Lower bounds from smaller clusters, for α K⁺ K⁻ K⁻

Four point charges move in continuous three-dimensional space, with H = Σ pᵢ²/2mᵢ + Σᵢ<ⱼ qᵢqⱼ/rᵢⱼ and ħ = 1. Particles 1 to 4 are α, K⁺, K⁻, K⁻, with charges +2, +1, −1, −1 and masses 35.28, 4.672, 4.672, 4.672 in muon masses, so that energies are in muonic hartree. Only Coulomb forces act, and nothing decays. E is the bottom of the spectrum, at zero total momentum, with identical particles symmetric in space. Labels such as 13 name groups of particles. Bound E by splitting H.

Bounds are rounded outwards (lower ones down, upper ones up). Gaps, and percentages of them, come from the printed numbers.

If H is split into pieces, E is at least the sum of their ground energies. An attraction −g/r with kinetic energy νk²/2, where the momentum k is conjugate to the separation, has the ground energy −g²/(2ν). An isolated pair has ν = 1/mᵢ + 1/mⱼ:
attracting pairs | g | ν | energy alone
13, 14 | 2 | 1/35.28 + 1/4.672 | −8.251
23, 24 | 1 | 1/4.672 + 1/4.672 | −1.168

Drop the repulsions (12, 34) and divide each particle's kinetic energy equally among its attractions. Rounded down, the pairs get ν₁₃ = ν₁₄ = 0.1211; ν₂₃ = ν₂₄ = 0.2140, so E ≥ −½[2 × 4/0.1211 + 2 × 1/0.2140] ≥ −37.704. Better, particle 1 gives 0.5 to 13 and 0.5 to 14; 2 gives 0.5 to 23 and 0.5 to 24; 3 gives 0.98 to 13 and 0.02 to 23; 4 gives 0.98 to 14 and 0.02 to 24. Then ν₁₃ = ν₁₄ = 0.2239; ν₂₃ = ν₂₄ = 0.1113, and E ≥ −½[2 × 4/0.2239 + 2 × 1/0.1113] ≥ −26.850.

At zero total momentum p₁ can be eliminated, and any combination Σcₙpₙ with cⱼ − cᵢ = 1 (and c₁ = 0) is conjugate to the separation of i and j. A semidefinite program picks
k₁₃ = 0.237p₂ + p₃ + 0.074p₄, ν₁₃ = 0.227
k₁₄ = 0.237p₂ + 0.074p₃ + p₄, ν₁₄ = 0.227
k₂₃ = −0.743p₂ + 0.257p₃ − 0.055p₄, ν₂₃ = 0.196
k₂₄ = −0.743p₂ − 0.055p₃ + 0.257p₄, ν₂₄ = 0.196
To three decimals, Σνk² is 0.242p₂² + 0.242p₃² + 0.242p₄² + 0.057p₂·p₃ + 0.057p₂·p₄ + 0.056p₃·p₄, and twice the kinetic energy is 0.242p₂² + 0.242p₃² + 0.242p₄² + 0.057p₂·p₃ + 0.057p₂·p₄ + 0.057p₃·p₄. Unrounded, the latter minus the former is positive semidefinite. So E ≥ −½[2 × 4/0.227 + 2 × 1/0.196] ≥ −22.724.

A triple can also keep part of a repulsion. Each takes a positive part of the kinetic form, which fixes its three ν (rounded here, with their shares of the isolated values; the rest of each is spent in triples that lack that pair). Its energy is at least inf (hφ)/φ for its Hamiltonian h and any φ > 0 (Barta). Here log φ is a polynomial of 255 terms in compactified distances, and Bernstein expansions verify the infimum. With optimized shares:
134: potential −1.5/r₁₃ − 1.5/r₁₄ + 1/r₃₄, with ν₁₃ = 0.1722 (71%), ν₁₄ = 0.1722 (71%), ν₃₄ = 0.2808 (66%). Its pair 13 alone would have −6.533, and the triple is above −8.4682.
123 (and likewise 124): potential −0.5/r₁₃ − 1/r₂₃ + 1/r₁₂, with ν₁₃ = 0.07012 (29%), ν₂₃ = 0.28048 (66%), ν₁₂ = 0.07989 (33%). Its pair 13 alone would have −1.783, and the triple is above −1.7958.
No attraction goes to 234. So E ≥ −8.4682 − 2 × 1.7958 ≥ −12.060.

From above, the separately calculated fragments 134 + 2 give E ≤ −11.928, which 200 correlated Gaussians don't improve. Relative to that energy:
pieces | E ≥ | gap | seconds
pairs, equal shares | −37.704 | 216% | –
pairs, tuned shares | −26.850 | 125% | –
pairs, mixed momenta | −22.724 | 91% | 0.03
triples | −12.060 | 1.1% | 48
Thus −12.060 ≤ E ≤ −11.928, from the row for triples. Triples close 99% of the gap that pairs leave.

The rest is uncertified. The triples' own trial energies add up to −12.009, so up to about 39% of their gap comes from bounding them, and the rest from the splitting. With the repulsions dropped, the best triples would give about −22.2. The last column is the loss, relative to |E|, of the best splitting without that triple and its copies.
triple | loss without it
134 | 38%
123 (×2) | 45%